Exactly solvable pieces for the spin-3/2 Heisenberg model on the square-kagome lattice with the short diagonals of its octagons, J = (3/4, 1, −1/4, 1)

Spins 3/2 sit on the infinite square-kagome lattice with the short diagonals of its octagons. Its 2D cell has six sites (A1, A2, B1 to B4), and B2(1,0) is B2 shifted by (1,0) cells. Each cell's 20 bonds form four symmetry classes:
class 1, J₁ = 3/4: A1–B1, A1–B2, A1–B3, A1–B4, A2–B1, A2–B2(1,0), A2–B3(1,−1), A2–B4(0,−1) (making a connected net)
class 2, J₂ = 1: B1–B2, B1–B4(0,−1), B2–B3(0,−1), B3–B4 (making squares)
class 3, J₃ = −1/4: A1–A2, A1–A2(−1,0), A1–A2(0,1), A1–A2(−1,1) (short diagonals, making a connected net)
class 4, J₄ = 1: B1–B2(1,0), B1–B4, B2–B3, B3–B4(−1,0) (short diagonals, making squares)
H = Σ J Sᵢ·Sⱼ counts each bond once, with ħ = 1. Bound the ground-state energy per site, e.

Decimal bounds are rounded outwards (lower ones down, upper ones up). Gaps and percentages come from the printed numbers.

Let cₖ be the mean of ⟨S·S⟩ over class k. The classes have 4/3, 2/3, 2/3 and 2/3 bonds per site, so e = c₁ + (2/3)c₂ − (1/6)c₃ + (2/3)c₄. An operator inequality on a small piece, averaged over its symmetry copies, constrains c₁, c₂, c₃ and c₄ in any state. Minimizing e under such constraints gives a lower bound. A piece's sites are numbered as listed, and a sum of spins shares its letter with its quantum number.

Single bonds allow −15/4 ≤ c₁, c₂, c₃, c₄ ≤ 9/4, so e ≥ −73/8, with the optimum c = (−15/4, −15/4, 9/4, −15/4).

Stars.
(a) On the four-arm star {A1, B1, B2, B3, B4}, K = S₂+S₃+S₄+S₅ and T = S₁+K give S₁·K = (1/2)T(T+1) − (1/2)K(K+1) − 15/8, with minimum −21/2 at (K, T) = (6, 9/2) (next −9 at (5, 7/2), then −15/2 at (4, 5/2)). Its four bonds of class 1 give 4c₁ ≥ −21/2, which the last optimum's −15 violates.
(b) On the six-arm star {B1, A1, A2, B2, B4, B2(1,0), B4(0,−1)}, K = S₂+…+S₇ and T = S₁+K give S₁·K = (1/2)T(T+1) − (1/2)K(K+1) − 15/8, with minimum −15 at (K, T) = (9, 15/2) (next −27/2 at (8, 13/2), then −12 at (7, 11/2)). Its bonds 1–2, 1–3 (class 1), 1–4, 1–7 (class 2) and 1–5, 1–6 (class 4) give 2c₁ + 2c₂ + 2c₄ ≥ −15, which the last optimum's −45/2 violates.
By c₃ ≤ 9/4, (a) and (b), e = (1/6)(−c₃) + (1/12)(4c₁) + (1/3)(2c₁ + 2c₂ + 2c₄) ≥ −3/8 − 7/8 − 5 = −25/4, now at c = (−21/8, −9/4, 9/4, −21/8).

Simplices.
(c) On the triangle {A1, B1, B4}, T = S₁+S₂+S₃ gives S₁·S₂ + S₁·S₃ + S₂·S₃ = (1/2)T(T+1) − 45/8, with minimum −21/4 at T = 1/2 (next −15/4 at 3/2, then −5/4 at 5/2). Its bonds 1–2, 1–3 (class 1) and 2–3 (class 4) give 2c₁ + c₄ ≥ −21/4, which the last optimum's −63/8 violates.
(d) The triangle {A1, B1, B2} has the levels of (c). Its bonds 1–2, 1–3 (class 1) and 2–3 (class 2) give 2c₁ + c₂ ≥ −21/4, which the last optimum's −15/2 violates.
The new optimum also rests on a piece of an earlier kind.
(e) The four-arm star {B1, B2, B4, B2(1,0), B4(0,−1)} has the levels of (a). Its bonds 1–2, 1–5 (class 2) and 1–3, 1–4 (class 4) give 2c₂ + 2c₄ ≥ −21/2, which the last optimum's −39/4 satisfies.
By c₃ ≤ 9/4, (e), (c) and (d), e = (1/6)(−c₃) + (5/24)(2c₂ + 2c₄) + (1/4)(2c₁ + c₄) + (1/4)(2c₁ + c₂) ≥ −3/8 − 35/16 − 21/16 − 21/16 = −83/16, now at c = (−21/16, −21/8, 9/4, −21/8).

Complete multipartite pieces.
(f) On the square pyramid {A1, B1, B3, B2, B4}, K = S₂+S₃, L = S₄+S₅ and T = S₁+K+L give S₁·K + S₁·L + K·L = (1/2)T(T+1) − (1/2)L(L+1) − (1/2)K(K+1) − 15/8, with minimum −27/2 at (K, L, T) = (3, 3, 1/2) (next −12 at (3, 3, 3/2)). Its bonds 1–2, 1–3, 1–4, 1–5 (class 1), 2–4, 3–5 (class 2) and 2–5, 3–4 (class 4) give 4c₁ + 2c₂ + 2c₄ ≥ −27/2, which the last optimum's −63/4 violates.
By c₃ ≤ 9/4, (e) and (f), e = (1/6)(−c₃) + (1/12)(2c₂ + 2c₄) + (1/4)(4c₁ + 2c₂ + 2c₄) ≥ −3/8 − 7/8 − 27/8 = −37/8, now at c = (−3/4, −3, 9/4, −9/4).

Pieces with weighted inner bonds.
(g) On the 7-site piece {B1, A1, B2, B4, A2, B2(1,0), B4(0,−1)}, K = S₃+S₄, L = S₂+K, M = S₆+S₇, N = S₅+M, P = L+N and T = S₁+P give 7S₁·P + 3S₅·M + 3S₂·K = (7/2)T(T+1) − (7/2)P(P+1) + (3/2)N(N+1) − (3/2)M(M+1) + (3/2)L(L+1) − (3/2)K(K+1) − 195/8, with minimum −84 at (K, L, M, N, P, T) = (3, 5/2, 3, 5/2, 5, 7/2), (3, 5/2, 3, 7/2, 6, 9/2) and (3, 7/2, 3, 7/2, 7, 11/2) (next −81), up to swapping like groups of sites. Its bonds 1–2, 1–5, 2–3, 2–4, 5–6, 5–7 (class 1), 1–3, 1–7 (class 2) and 1–4, 1–6 (class 4), counted with their weights, give 26c₁ + 14c₂ + 14c₄ ≥ −84, which the last optimum's −93 violates.
By c₃ ≤ 9/4, (e) and (g), e = (1/6)(−c₃) + (5/78)(2c₂ + 2c₄) + (1/26)(26c₁ + 14c₂ + 14c₄) ≥ −3/8 − 35/52 − 42/13 = −445/104, now at c = (−21/52, −3, 9/4, −9/4).

Trial states give upper bounds.
Point the spins in a plane, with A1 at 0°, A2 at 0°, B1 at 100°, B2 at 260°, B3 at 100°, B4 at 260° in every cell. Then c₁ = (9/4)cos 100°, c₂ = (9/4)cos 160°, c₃ = (9/4)cos 0° and c₄ = (9/4)cos 160°, so e ≤ −3.5847.
Put B2 and B4 down and A1, A2, B1 and B3 up in every cell. Then 4 of 8, 4 of 4, 0 of 4 and 4 of 4 bonds are antiparallel, so c = (0, −9/4, 9/4, −9/4) and e ≤ −27/8 = −3.375.
On each antiparallel bond, with i up and j down, now apply exp(−2iθ SˣᵢSʸⱼ), and write s = sin θ, u = cos θ. These gates commute, and a partner of spin S shortens a site's mean spin by u^(2S). Summing 2S over a site's partners gives m = 6 (A1, A2), 12 (B1, B3) and 18 (B2, B4). With g = uᵐ⁻¹, a gated bond's ⟨S·S⟩ is multiplied by gᵢgⱼ + s(gᵢ + gⱼ), and any other's by u^(2S) for each partner that its ends don't share:
  c₁ = (9/8)u⁶ − (9/8)u²² − (9/8)su⁵ − (9/8)su¹⁷
  c₂ = −(9/4)u²⁸ − (9/4)su¹¹ − (9/4)su¹⁷
  c₃ = (9/8)u⁶ + (9/8)u¹²
  c₄ = −(9/4)u²⁸ − (9/4)su¹¹ − (9/4)su¹⁷
At s = 0.08, c ≈ (−0.118535, −2.400770, 2.186023, −2.400770) and e ≤ −3.6838.

Each row keeps the pieces above it, except in the last column. Gaps run from the exact fractions above to the −3.6838 of the gated state, relative to its magnitude.
pieces added | inequalities kept for these pieces (the strongest for each left side) | e ≥ | gap | e ≥ from these and single bonds
single bonds | 8 | −9.1250 | 148% | −9.1250
stars | 22 | −6.2500 | 70% | −6.2500
simplices | 3 | −5.1875 | 41% | −6.1250
complete multipartite pieces | 9 | −4.6250 | 26% | −4.7500
pieces with weighted inner bonds | 316 | −4.2789 | 16% | −4.3750
The last column also rests on:
  2c₂ + 2c₄ ≥ −12, from equal weights on the square {B1, B3, B2, B4} (opposite corners first)
  13c₁ + 7c₂ + 14c₄ ≥ −63, from weights 7 (1–2, 1–3, 1–4, 1–5) and 3 (3–4, 3–5) on the 5-site piece {B1, B2(1,0), A1, B2, B4}
  13c₁ + 14c₂ + 7c₄ ≥ −63, from weights 7 (1–2, 1–3, 1–4, 1–5) and 3 (3–4, 3–5) on the 5-site piece {B1, B4(0,−1), A1, B2, B4}
  for simplices, e = (2/3)c₂ + (1/6)(−c₃) + (1/6)c₄ + (1/2)(2c₁ + c₄) ≥ −5/2 − 3/8 − 5/8 − 21/8 = −49/8
  for complete multipartite pieces, e = (1/6)(−c₃) + (1/12)(2c₂ + 2c₄) + (1/4)(4c₁ + 2c₂ + 2c₄) ≥ −3/8 − 1 − 27/8 = −19/4
  for pieces with weighted inner bonds, e = (1/6)(−c₃) + (5/273)(13c₁ + 7c₂ + 14c₄) + (5/273)(13c₁ + 14c₂ + 7c₄) + (11/546)(26c₁ + 14c₂ + 14c₄) ≥ −3/8 − 15/13 − 15/13 − 22/13 = −35/8
Of the inequalities kept in all rows together, 340 aren't printed above, as no bound in the table needs them.

So −4.2789 ≤ e ≤ −3.6838. The gated state leaves slack 0.0640 in c₃ ≤ 9/4, 0.8969 in (e) and 13.6965 in (g). Multiplied by 1/6, 5/78 and 1/26, that is 1.8%, 9.7% and 88.5% of the gap of 0.5951. With e ≤ −3.6838, single bonds and the lettered inequalities force −2.215 ≤ c₁ ≤ 0.192; c₂ ≤ −0.088; c₃ ≥ −1.321; c₄ ≤ −0.088.

Varying J₁ alone also uses:
  8c₁ + 2c₂ + 2c₄ ≥ −18, from weights 2 (1–2, 1–3, 1–4, 1–5) and 1 (2–4, 2–5, 3–4, 3–5) on the square pyramid {A1, B1, B3, B2, B4}
The bound is then a broken line:
J₁ | optimal c | e ≥
0 to 13/14 | (−21/52, −3, 9/4, −9/4) | −31/8 − (7/13)J₁
13/14 to 2 | (−7/5, −123/80, 9/4, −149/80) | −317/120 − (28/15)J₁